Quantum bond vibrations in a C₁₉H₁₃⁺ skeleton with three six-membered rings and one seven-membered ring

In a Su–Schrieffer–Heeger model without Coulomb terms, 18 π electrons in all, each of spin ½, move on 19 carbon atoms, bonded along 1–2–3–4–5–6–7–8–9–10–1, 3–8, 5–15–14–13–12–11–6, 11–19–18–17–16–12. The one-electron matrix h has −t on each of the 22 bonds, and each t is the coordinate of its own untruncated oscillator, with the potential (t − 1)²/κ and the quantum ω. In units of an unstrained bond's hopping, κ = 0.4 and ω = 0.1. Enclose the ground energy E, counted from the free oscillators' zero-point energy.

Bounds are rounded outwards (lower ones down, upper ones up), and both terms of a bond's energy are rounded so as to lower it. The tables' gaps come from the printed numbers.

At t = 1, det(x + h) = x¹⁹ − 22x¹⁷ + 200x¹⁵ − 982x¹³ − 2x¹² + 2859x¹¹ + 22x¹⁰ − 5096x⁹ − 90x⁸ + 5525x⁷ + 178x⁶ − 3477x⁵ − 178x⁴ + 1134x³ + 82x² − 143x − 12. The occupied Hückel levels are −2.470, −2.182, −1.799, −1.569, −1.360, −1.187, −1.103, −0.841, −0.550, which give −26.122. A Lewis structure that doubles 1–10, 3–4, 5–15, 6–7, 8–9, 11–19, 12–16, 13–14, 17–18, at t = 1.4, gives E ≤ −9·2.4 = −21.6.

At any geometry the electrons' energy is at least −tr|X| − μ, with X = h − μ, and tr|X| ≤ tr(A + XA⁻¹X)/2 for every matrix A > 0. That is quadratic in the t's, so H lies above a set of softened harmonic oscillators. For μ = 0 and a diagonal A, each atom adds −A/2. A bond gains −ct², with c the mean of 1/A on its two atoms, and its ground energy is −c/(1 − κc) + (ω/2)(√(1 − κc) − 1).
A = 1.9, as in McClelland's bound, gives E ≥ −19·0.95 − 22(0.6667 + 0.0056) = −32.8406. Better, take A = 1.8 on the 13 atoms with two bonds and 2.2 on the six atoms with three bonds:
eight bonds of type 2–2: c = 5/9, 1 − κc = 7/9, energy −0.7143 − 0.006
ten bonds of type 2–3: c = 50/99, 1 − κc = 79/99, energy −0.633 − 0.0054
four bonds of type 3–3: c = 5/11, 1 − κc = 9/11, energy −0.5556 − 0.0048
So E ≥ −(13·1.8 + 6·2.2)/2 − 8·0.7203 − 10·0.6384 − 4·0.5604 = −32.688.

From above, relaxing the bonds to t = 1 + κp, with p the bond order, moves the levels to −3.02, −2.69, −2.24, −1.96, −1.70, −1.46, −1.37, −1.06, −0.72, at an elastic cost of 3.167. From the unrounded levels, that determinant gives E ≤ −29.284, and mixing in states with one phonon and one electron–hole pair gives E ≤ −29.332 (20 ms). The unrounded levels' HOMO–LUMO gap goes from 0.634 to 0.828. The tables give upper minus lower bound relative to the upper bound's gain over Hückel, here 3.210. The choice A = |X|, with μ at the Fermi level, makes the inequality exact at one geometry. At the relaxed one its diagonal is 1.68, 1.61, 1.97, 1.54, 1.96, 1.92, 1.56, 1.97, 1.62, 1.67, 1.91, 1.96, 1.55, 1.68, 1.55, 1.62, 1.68, 1.67, 1.64. The first two rows are worked above, and each later bound is a separate certificate with a full matrix A.
A | E ≥ | gap
a number | −32.8406 | 109%
by number of bonds | −32.688 | 105%
|X| with every t ≈ 1.24 | −29.504 | 5.4%
|X| at the relaxed geometry | −29.479 | 4.6%
optimized (50 ms) | −29.475 | 4.5%

At the relaxed geometry the comparison potential touches the true one and is convex, so for classical nuclei that geometry is the global minimum (to 10⁻⁶ in energy). The optimized A leaves frequencies of 0.72 to 0.90 times ω. Against the determinant it loses 0.191, 1.5% of that in the potential's minimum and 98.5% in zero-point energy, while the phonon admixture gains 0.048. Uncertified:
bonds | Hückel p | relaxed t | mean t in the lower bound
1–2 | 0.73 | 1.30 | 1.30
1–10 | 0.59 | 1.23 | 1.23
2–3 | 0.54 | 1.21 | 1.21
3–4, 11–19 | 0.60 | 1.24 | 1.24
3–8 | 0.49 | 1.20 | 1.20
4–5 | 0.61 | 1.25 | 1.24
5–6 | 0.47 | 1.19 | 1.18
5–15, 12–13 | 0.53 | 1.21 | 1.21
6–7 | 0.65 | 1.27 | 1.26
6–11 | 0.45 | 1.17 | 1.17
7–8 | 0.58 | 1.23 | 1.23
8–9 | 0.55 | 1.21 | 1.21
9–10 | 0.73 | 1.30 | 1.29
11–12 | 0.51 | 1.21 | 1.21
12–16 | 0.57 | 1.22 | 1.22
13–14, 14–15 | 0.66 | 1.26 | 1.26
16–17 | 0.71 | 1.29 | 1.28
17–18 | 0.62 | 1.24 | 1.24
18–19 | 0.69 | 1.28 | 1.28

one change | range of relaxed t | E ≥, relaxed A | E ≥, optimized A | E ≤ | gap
ω = 0.03 | as above | −29.343 | −29.343 | −29.299 | 1.4%
ω = 0.3 | as above | −29.866 | −29.842 | −29.413 | 13%
ω = 0.5 | as above | −30.254 | −30.192 | −29.482 | 21%
ω = 1 | as above | −31.223 | −31.020 | −29.616 | 40%
κ = 0.1 | 1.04 to 1.07 | −26.965 | −26.965 | −26.925 | 5.0%
κ = 0.2 | 1.09 to 1.15 | −27.805 | −27.804 | −27.728 | 4.7%
κ = 0.3 | 1.13 to 1.22 | −28.643 | −28.641 | −28.530 | 4.6%
κ = 1.2 | 1.50 to 1.96 | unstable | −36.112 | −35.740 | 3.9%
κ = 1.5 | 1.62 to 2.23 | unstable | −38.603 | −38.147 | 3.8%